Two-sided bounds for a Dirac particle in the Yukawa potential

In the continuum in two dimensions (ħ = c = 1, unit mass), the radial Dirac equations are G′ + κG/r = (1 + E − V)F and F′ − κF/r = (1 − E + V)G, with V = −0.3e^(−0.02r)/r. The less singular solution is taken at r = 0. Bound the lowest level above −1 for κ = −1/2, κ = −3/2 and κ = 1/2. Errors are relative to the binding energy 1 − E.

Bounds are rounded outwards (lower ones down, upper ones up). Errors come from the printed numbers.

Eliminating F shows that Q = ∫[(G′ + κG/r)²/(1 + E − V) + (1 − E + V)G²] dr vanishes on an eigenfunction. Its denominator is positive for E > −1, as V ≤ 0. Completing the square with any guess y(r) for −F/G gives Q ≥ ∫(1 + y²)(L − E)G² dr, where L = V + (1 − y² + y′ − 2κy/r)/(1 + y²). So E ≥ inf L. Since Q falls as E rises, any G with Q < 0 at a trial energy under 1 puts a level below it (Talman's minimax). Averages are taken in G². From a simple start, and with coefficients from convex optimization, each step adds the term that does best and can be rounded and proved in interval arithmetic, with near ties going to the shorter formula. A few of the others, picked by rank, are compared with it, using unrounded and uncertified optima. The tables give L at a few radii, the lower bound's error, and the time to round and prove it. Errors are measured from the middle of a validated node count's interval.

Take κ = −1/2. As V ≥ −0.3/r, E ≥ √(1 − (0.3/0.5)²) ≥ 0.8000 (3.0%).
1. With y = 1/3, L = V + (8/9 + 1/(3r))/(10/9) ≥ 0.8, tightest at r = ∞.
2. Adding 1/(5 + r) removes 88% of the error. That gain would be 99% as large with e^(−0.2r) and 18% with r/√(0.04 + r²). With y = 0.3285 + 0.027/(5 + r), y′ + y/r = 0.3285/r + 0.135/(r(5 + r)²) and L ≥ 0.80518, tightest at r ≈ 0.56 and ∞.
3. Adding r e^(−0.2r) removes 96% of the error. That gain would be 95% as large with r/(25 + r²) and 35% with r/(1 + r²). With y = 0.3278 + 0.02767/(5 + r) + 0.00103r e^(−0.2r), y′ + y/r = 0.3278/r + 0.13835/(r(5 + r)²) + 0.000206(10 − r)e^(−0.2r) and L ≥ 0.805881, tightest at r ≈ 1.4.
4. Adding r/√(4 + r²) removes 46% of the error. That gain would be 91% as large with r/(4 + r²) and 9.8% with r/(0.5 + r). With y = 0.3287 + 0.02317/(5 + r) + 0.00134r e^(−0.2r) − 0.000854r/√(4 + r²), y′ + y/r = 0.3287/r + 0.11585/(r(5 + r)²) + 0.000268(10 − r)e^(−0.2r) − 0.000854(8 + r²)/(4 + r²)^(3/2) and L ≥ 0.805895, tightest at r ≈ 0.84 and 2.6.
A node count gives 0.80591136 < E < 0.80591137.
step | L(0.09) | L(0.47) | L(1.2) | L(2.6) | L(5) | error | time
1 | 0.8060 | 0.8060 | 0.8059 | 0.8058 | 0.8057 | 3.0% | 10 ms
2 | 0.80832 | 0.80521 | 0.80553 | 0.80645 | 0.80746 | 0.38% | 0.1 s
3 | 0.805885 | 0.805889 | 0.805882 | 0.805921 | 0.806276 | 0.016% | 0.3 s
4 | 0.805961 | 0.805906 | 0.805899 | 0.805895 | 0.806084 | 0.0084% | 0.4 s
G = √r e^(−0.69r) has ⟨V⟩ = −14283/35000 ≈ −0.408086 and ⟨0.69²/(1.8143 − V)⟩ ≈ 0.222319, whose sum is below −0.1857, so E ≤ 0.8143 (4.3%). G = r^0.4 e^(−0.6r) has ⟨V⟩ ≈ −0.4440886218 and ⟨(0.1/r + 0.6)²/(1.805912 − V)⟩ ≈ 0.2499999311, whose sum is below −0.194088, so E ≤ 0.805912 (0.00033%). The Schrödinger equation gives about 0.8259, rest mass included, which these bounds exclude even without the node count.

Take κ = −3/2. As V ≥ −0.3/r, E ≥ √(1 − (0.3/1.5)²) ≥ 0.9797 (38%).
1. With y = 0.1011, L = V + (0.98977879 + 0.3033/r)/1.01022121 ≥ 0.9797, tightest at r = ∞.
2. Adding r/(50 + r) removes 98% of the error. That gain would be 99% as large with e^(−0.02r). With y = 0.102 − 0.0155r/(50 + r), y′ + 3y/r = 0.306/r − 0.0155(200 + 3r)/(50 + r)² and L ≥ 0.98513, tightest at r ≈ 6.8 and 4000.
3. Adding e^(−0.05r) removes 99.6% of the error. That gain would be 98% as large with r e^(−0.02r). With y = 0.1065 − 0.02094r/(50 + r) − 0.0054684e^(−0.05r), y′ + 3y/r = 0.3195/r − 0.02094(200 + 3r)/(50 + r)² + 0.00027342(r − 60)e^(−0.05r)/r and L ≥ 0.98524576, tightest at r ≈ 4.3 and 14.
A node count gives 0.985246262 < E < 0.985246263.
step | L(2) | L(5) | L(9.2) | L(15) | L(30) | error | time
1 | 0.9858 | 0.9855 | 0.9853 | 0.9850 | 0.9843 | 38% | 20 ms
2 | 0.98580 | 0.98517 | 0.98517 | 0.98531 | 0.98559 | 0.79% | 90 ms
3 | 0.98524887 | 0.98524583 | 0.98524614 | 0.98524577 | 0.98525572 | 0.0034% | 0.3 s
G = r^(3/2) e^(−0.2r) has ⟨V⟩ = −320/9261 ≈ −0.034553504 and ⟨0.2²/(1.985254 − V)⟩ ≈ 0.019807465, whose sum is below −0.014746, so E ≤ 0.985254 (0.052%). G = r^1.46 e^(−0.196r) has ⟨V⟩ ≈ −0.0348273087 and ⟨(0.04/r + 0.196)²/(1.9852466 − V)⟩ ≈ 0.0200738956, whose sum is below −0.0147534, so E ≤ 0.9852466 (0.0023%).

Take κ = 1/2.
1. With y = 0.1004 − 0.93/(0.5 + r), y′ − y/r = −0.1004/r + 1.86(1 + 4r)/(r(1 + 2r)²) and L ≥ 0.98, tightest at r ≈ 3.5 and ∞.
2. Adding r/(10 + r) removes 78% of the error. That gain would be 99.5% as large with 1/(5 + r). With y = 0.133 − 1.064/(0.5 + r) − 0.0393r/(10 + r), y′ − y/r = −0.133/r + 2.128(1 + 4r)/(r(1 + 2r)²) + 0.0393r/(10 + r)² and L ≥ 0.98257, tightest at r ≈ 1.8, 8.3 and ∞.
3. Adding r/√(0.25 + r²) removes 59% of the error. That gain would be 97% as large with r/(1 + r²). With y = −0.33 − 1.056/(0.5 + r) − 0.036r/(10 + r) + 0.45856r/√(0.25 + r²), y′ − y/r = 0.33/r + 2.112(1 + 4r)/(r(1 + 2r)²) + 0.036r/(10 + r)² − 3.66848r²/(1 + 4r²)^(3/2) and L ≥ 0.98301, tightest at r ≈ 1.7, 7.5 and ∞.
A node count gives 0.983309 < E < 0.983310.
step | L(1) | L(4.2) | L(8.1) | L(14) | L(20) | error | time
1 | 1.0154 | 0.9802 | 0.9819 | 0.9830 | 0.9834 | 20% | 0.1 s
2 | 0.98804 | 0.98296 | 0.98258 | 0.98287 | 0.98329 | 4.4% | 0.2 s
3 | 0.98510 | 0.98326 | 0.98303 | 0.98341 | 0.98385 | 1.8% | 0.5 s
G = r^(3/2) e^(−0.22r) has ⟨V⟩ = −58564/1520875 ≈ −0.0385068 and ⟨(2/r − 0.22)²/(1.98382 − V)⟩ ≈ 0.0223241, whose sum is below −0.01618, so E ≤ 0.98382 (3.1%). G = r^1.21 e^(−0.186r) has ⟨V⟩ ≈ −0.0406266 and ⟨(1.71/r − 0.186)²/(1.98346 − V)⟩ ≈ 0.0240839, whose sum is below −0.01654, so E ≤ 0.98346 (0.90%).

Without the node counts, the best bounds above put E(−3/2) − E(−1/2) between 0.179333 and 0.179352, and E(1/2) − E(−3/2) between −0.00224 and −0.00178, which fixes the sign of this spin–orbit splitting.